Three-photon Rabi model with a Kerr term: lowest level of a sector

A doublet (σz = ±1, σ₊ = σ₋† = |↑⟩⟨↓|) couples to an untruncated oscillator a. In units of a's quantum,
H = a†a + 0.5σz + 0.5a†²a² + 0.15(a³ + a†³)(σ₊ + σ₋).
Enclose the lowest energy E among the states that H connects to |0,↓⟩ (no quanta).

Bounds are rounded outwards (lower ones down, upper ones up). Gaps, misses and percentage errors come from the printed numbers.

a³σ₊ annihilates |0,↓⟩, and a†³σ₊ and a†³σ₋ alternately generate |0,↓⟩, |3,↑⟩, |6,↓⟩, |9,↑⟩, |12,↓⟩, …. In this chain d(n) = ⟨n|H|n⟩ and β(n) = ⟨n−1|H|n⟩², counting sites from 0.
|6j,↓⟩: d(2j) = 6j − 0.5 + 0.5(6j)(6j−1) = 18j² + 3j − 0.5, β(2j) = 0.0225(6j)(6j−1)(6j−2).
|6j+3,↑⟩: d(2j+1) = (6j+3) + 0.5 + 0.5(6j+3)(6j+2) = 18j² + 21j + 6.5, β(2j+1) = 0.0225(6j+3)(6j+2)(6j+1).
Thus d = −0.5, 6.5, 20.5, 45.5, 77.5, 120.5, 170.5, 231.5, … and β = 0, 0.135, 2.7, 11.34, 29.7, 61.425, 110.16, 179.55, ….

For any weight q > 0, a link can lower the energy by at most qψ(n)² + (β/q)ψ(n−1)², by a completed square. So H ≥ diag R, with R(n) = d(n) − q(n) − β(n+1)/q(n+1) and q(0) = 0. The weights q(2j) = 0.5(6j)(6j−1) and q(2j+1) = 0.5(6j+3)(6j+2) give
R(2j) = 18j² + 3j − 0.5 − 0.5(6j)(6j−1) − 0.045(6j+1) = 5.73j − 0.545,
R(2j+1) = 18j² + 21j + 6.5 − 0.5(6j+3)(6j+2) − 0.045(6j+4) = 5.73j + 3.32.
So R = −0.545, 3.32, 5.185, 9.05, 10.915, … and E ≥ R(0) = −0.545.

Now keep sites 0 to 3 exact. Beyond site 3, R(n) ≥ R(4) = 10.915 ≥ x = −0.5197, so there the pivots of H − x, eliminated inwards by p(n) = d(n) − x − β(n+1)/p(n+1), are at least q(n). From q(4) = 66, rounding down:
p(3): 46.0197 − 29.7/66 → 45.5697
p(2): 21.0197 − 11.34/45.5697 → 20.7708
p(1): 7.0197 − 2.7/20.7708 → 6.8897
p(0): 0.0197 − 0.135/6.8897 → 0.0001
All are positive, so E ≥ −0.5197. The state ψ = (200, −11, 1) has Σψ² = 40122 and Σdψ² = −20000 + 786.5 + 20.5 = −19193, and the links subtract 2(2200√0.135 + 11√2.7) ≥ 1652.8, so ⟨H⟩ ≤ (−19193 − 1652.8)/40122 ≤ −0.5195.

The coupling lowers the level by S = d(0) − E ≈ 0.0196. Each row is a separate certificate, whose pivots keep more digits than the worked ones.
last site kept | lower (pivots) | upper (chain cut there) | gap/S | time
1 | −0.51974 | −0.51923 | 0.026 | 5 ms
2 | −0.5195960 | −0.5195903 | 2.9e-4 | 7 ms
3 | −0.519594740 | −0.519594696 | 2.2e-6 | 5 ms

The bound −0.545 misses by 130% of S, of which 44% is ⟨R⟩ − R(0) and 56% the dropped squares. Uncertified, ⟨a†a⟩ ≈ 0.00862 and ⟨σz⟩ ≈ −0.994.

Second-order perturbation theory about site 0 gives −0.5 − 0.135/7 ≈ −0.519285714, which is too high by 1.6% of S. Fourth order adds (0.135/7²)(0.135/7 − 2.7/21) ≈ −0.000301093, and the sum, −0.519586807, is too high by 0.040% of S. Without the odd links (rotating-wave approximation) the lowest level is the unpaired |0,↓⟩, at −0.5, which is too high by 100% of S.

With the couplings scaled by λ, new round weights, and the miss and S taken from each row's upper bound:
λ | bound from the least R | E | its miss/S
0.25 | −0.50563 | [−0.50121, −0.50120] | 369%
0.5 | −0.51125 | [−0.50485, −0.50484] | 132%
1.5 | −0.6125 | [−0.5451, −0.5450] | 150%
2 | −0.6800 | [−0.5826, −0.5825] | 118%
3 | −0.905 | [−0.706, −0.705] | 98%